Barta bounds for the 1sσ level of FN¹⁵⁺ at R = 0.3

An electron in ℝ³ has H = −½Δ − 9/r_A − 7/r_B in atomic units, with A and B fixed 0.3 apart. With ξ = (r_A+r_B)/0.3 and η = (r_B−r_A)/0.3, 1sσ is f(ξ)g(η), where f has no node and g has no node. We enclose its energy E without any integral.

Bounds are rounded outwards (lower ones down, upper ones up). Gaps come from the printed bounds.

The atomic ψ = exp(−9r_A) has Hψ/ψ = −81/2 − 7/r_B, which has no floor. With both cusps, exp(−9r_A − 7r_B) has Hψ/ψ = −65 − 63cos θ, where AB subtends θ at the electron, so −128 ≤ E ≤ −2.

For E = −(200/9)p², 2r_Ar_B(H−E) acts on fg as the sum of
X = −(ξ²−1)∂² − 2ξ∂ + p²(ξ²−1) − 4.8ξ and Y = −(1−η²)∂² + 2η∂ + p²(1−η²) − 0.6η.
X's lowest eigenvalue α and Y's lowest β grow with p and cancel at 1sσ, so α + β ≥ 0 at some p proves E ≥ −(200/9)p². By Barta's inequality they lie within the ranges of Xf/f and Yg/g for positive trial functions.

From below, take p = 1.75, t = (ξ−1)/(ξ+1) in [0,1), and f = (ξ+1)^(0.38) e^(−1.75ξ)h(t). Then Xf/f has the term (3.5×1.38 − 4.8)ξ ≥ 0.03, and the rest is −1.71 − 0.144t − [t(1−t)²h″ + (1 − 8.24t + 0.24t²)h′]/h. Put h = exp(∫v dt) with v = 0.02. That makes the rest
−1.73 + 0.02t − 0.004t² − 0.0004t³,
which runs from −1.730 at t = 0 to −1.714 at 1. Adding the ξ term's 0.03, α ≥ −1.70.
Put g = exp(∫v dη) with v = 0.45 + η − 0.28η². Then Yg/g = 3.063 − 0.6η − 3.063η² − (1−η²)(1.203 + 0.34η + 0.748η² − 0.56η³ + 0.078η⁴) + 2η(0.45 + η − 0.28η²)
= 1.86 − 0.04η − 0.608η² + 0.34η³ + 0.670η⁴ − 0.56η⁵ + 0.078η⁶,
whose turning and end values are 2.260 at η = −1, 1.725 at −0.62, 1.861 at −0.03, 1.724 at 0.78 and 1.740 at 1. So β ≥ 1.72, α + β ≥ 0.02, and E ≥ −(200/9)(1.75)² ≥ −68.1. Here and below, coefficients are shown rounded, but each step and value uses the exact ones.

From above, take p = 1.72, and f = (ξ+1)^(0.39) e^(−1.72ξ)h(t). Then Xf/f has the term (3.44×1.39 − 4.8)ξ ≤ −0.0184, and the rest is −1.7316 − 0.1521t − [t(1−t)²h″ + (1 − 8.1t + 0.22t²)h′]/h. Put h = exp(∫v dt) with v = 0.02. That makes the rest
−1.7516 + 0.0095t − 0.0036t² − 0.0004t³,
which runs from −1.7516 at t = 0 to −1.7461 at 1. Adding the ξ term's −0.0184, α ≤ −1.764.
Put g = exp(∫v dη) with v = 0.58 + 0.88η − 0.28η². Then Yg/g = 2.9584 − 0.6η − 2.9584η² − (1−η²)(1.2164 + 0.4608η + 0.4496η² − 0.4928η³ + 0.0784η⁴) + 2η(0.58 + 0.88η − 0.28η²)
= 1.742 + 0.0992η − 0.4316η² + 0.3936η³ + 0.3712η⁴ − 0.4928η⁵ + 0.0784η⁶,
whose turning and end values are 1.7600 at η = −1, 1.5059 at −0.73, 1.7486 at 0.15, 1.7418 at 0.47, 1.7631 at 0.93 and 1.7600 at 1. So β ≤ 1.764, α + β ≤ 0, and E ≤ −(200/9)(1.72)² ≤ −65.74.

At p = 1.75, α's floor −1.70 becomes −1.83 without the coefficient 0.02. At p = 1.75, β's floor 1.72 becomes 0.84 without the coefficient 0.45, −0.26 without the coefficient 1 and 1.51 without the coefficient −0.28. Without (ξ+1)^(0.38), Xf/f would fall like −1.3ξ and give no bound.

Tuning p and the polynomials in the two exponents, of the listed degrees in t and η, gives these bounds on E. It starts from a fit to the finite-difference results below. The slack is how far the floors lie under α and β at the true p.
degrees | lower | upper | gap/(−E) | slack under α, β | time
0, 0 | −158 | −51 | 161% | 0.1, 2 | 2 ms
0, 1 | −129 | −61 | 102% | 0.1, 2 | 30 ms
1, 2 | −70.0 | −64.0 | 9.0% | 0.0004, 0.2 | 80 ms
1, 3 | −67.5 | −66.0 | 2.3% | 0.0004, 0.05 | 70 ms
2, 4 | −67.07 | −66.16 | 1.4% | 7×10⁻⁶, 0.03 | 80 ms
3, 6 | −66.658 | −66.566 | 0.14% | <10⁻⁶, 0.003 | 80 ms
4, 8 | −66.6134 | −66.6062 | 0.011% | <10⁻⁶, 0.0002 | 90 ms

Finite differences, uncertified, give E ≈ −66.6100 and α = −β ≈ −1.742. At degree 3, the best Yg/g touches its floor at −0.62 (weight 0.41) and 0.76 (weight 0.59), the weights being the Lagrange multipliers of the search for the highest floor. As a distribution these have ⟨η⟩ = 0.19 and ⟨η²⟩ = 0.50, against the true 0.35 and 0.46.